O(3) quantum rotors on the anisotropic triangular lattice

Each site of the infinite anisotropic triangular lattice (parallel chains, joined by zigzag bonds) has a unit vector n with 3 components, whose squared angular momentum L² has levels l(l + 1). A site has 2 chain bonds and 4 zigzag bonds.
H = ½ Σ L_i² − (3/2) Σ_chain n_i·n_j − ¾ Σ_zigzag n_i·n_j.
Bound the ground-state energy per site, e.

Bounds are rounded outwards (lower ones down, upper ones up). Gaps come from the printed bounds.

Write the coupling as −3n·γn, where the matrix γ has 1/4 on chain bonds and 1/8 on zigzag bonds. Then −1 ≤ γ ≤ 1, and dropping L² gives e ≥ −3. Next give each bond the share |γ_ij| of its ends' kinetic energy. Its ground state is rotation invariant, and there it is |γ_ij| times the pendulum L² − 6 cos θ, with cos θ = n_i·n_j, which is tridiagonal on the zonal harmonics C_l, since cos θ C_l = ((l + 1)C_(l+1) + l C_(l−1))/(2l + 1). Its off-diagonal entries are negative, so putting any positive numbers in place of the C_l bounds it by the least ratio of a row's value to its C_l. Successive ratios C_l/C_(l−1) = 0.51, 0.285, 0.177, 0.136, 1, 1, … give at least −3.062. The shares add up to ½ per site, so e ≥ −1.531.

Completing a square gives L_i² ≥ div F_i − F_i² for any tangent field F_i. For a matrix B = b(γ), let F_i be the part of (Bn)_i tangent to the sphere, and s = n_i·(Bn)_i. Then L_i² ≥ 2(B_ii − s) + s² − (Bn)_i², and s² − 2s ≥ −1. What is left of H is a quadratic form in unit vectors, which its extreme eigenvalue bounds, so
e ≥ tr b − 1/2 − ½ max(b² + 6γ),
with the trace taken per site and the maximum over −1 ≤ γ ≤ 1. Closed walks, with steps u = 1/4 and v = 1/8, give tr γ² = 2u² + 4v² = 3/16, tr γ³ = 12uv² = 3/64, tr γ⁴ = 6u⁴ + 48u²v² + 36v⁴ = 81/1024, tr γ⁵ = 120u³v² + 240uv⁴ = 45/1024 and tr γ⁶ = 20u⁶ + 360u⁴v² + 1260u²v⁴ + 400v⁶ = 195/4096, while tr γ = 0.
b = 2.04 − 1.47γ has tr b = 2.04 and b² + 6γ = 4.1616 + 0.0024γ + 2.1609γ² ≤ 6.325, so e ≥ −1.623.
b = 2.44 − 1.42γ − 0.8γ² has tr b = 2.29 and b² + 6γ = 5.9536 − 0.9296γ − 1.8876γ² + 2.272γ³ + 0.64γ⁴ ≤ 6.049, so e ≥ −1.235.
b = 2.45 − 1.27γ − 0.64γ² − 0.38γ³ has tr b ≈ 2.31219 and b² + 6γ = 6.0025 − 0.223γ − 1.5231γ² − 0.2364γ³ + 1.3748γ⁴ + 0.4864γ⁵ + 0.1444γ⁶ ≤ 6.026, so e ≥ −1.201.
The spherical model's b = √(6 − 6γ) has tr b ≥ 2.3641 by Gauss quadrature, so e ≥ −1.136, which is the spin-wave energy less 1/2.

From above, independent rotors with |ψ|² = exp(κ cos θ) have ⟨cos θ⟩ = m(κ) = coth κ − 1/κ and energy ¼κm − 3m². At κ = 4.3, m = 0.7678 and e ≤ −0.943. If |ψ|² is the distribution of the directions of correlated Gaussian vectors, the bound is only −0.660.

The table collects the lower bounds, by the degree of b. Gaps to −0.943 are relative to the best trial state's |e|, 0.943.
method | e ≥ | gap | seconds
single bonds | −1.531 | 62% | –
degree 1 | −1.623 | 72% | 0.005
degree 2 | −1.235 | 31% | 0.008
degree 3 | −1.201 | 27% | 0.02
degree 5 | −1.155 | 22% | 0.02
degree 8 | −1.141 | 21% | 0.08
square root | −1.136 | 20% | 0.1
So −1.136 ≤ e ≤ −0.943. Second-order perturbation theory gives −(9/4 + 2 × 9/16)/6 ≈ −0.563, above a trial state. Spin waves give −3 + 2.364 ≈ −0.64, above a trial state.

With N components, the coupling scaled as N(N − 1), and the better lower bound's gap relative to the size of the upper bound:
N | factor | e ≥ (bonds) | e ≥ (square root) | e ≤ | state | gap
2 | 1/3 | −0.536 | −0.443 | −0.352 | product | 26%
5 | 10/3 | −4.93 | −3.37 | −2.86 | product | 18%
9 | 12 | −17.32 | −11.25 | −9.69 | product | 16%
16 | 40 | −57.00 | −35.99 | −32.71 | Gaussian | 10%
32 | 496/3 | −233.76 | −144.94 | −138.25 | Gaussian | 4.8%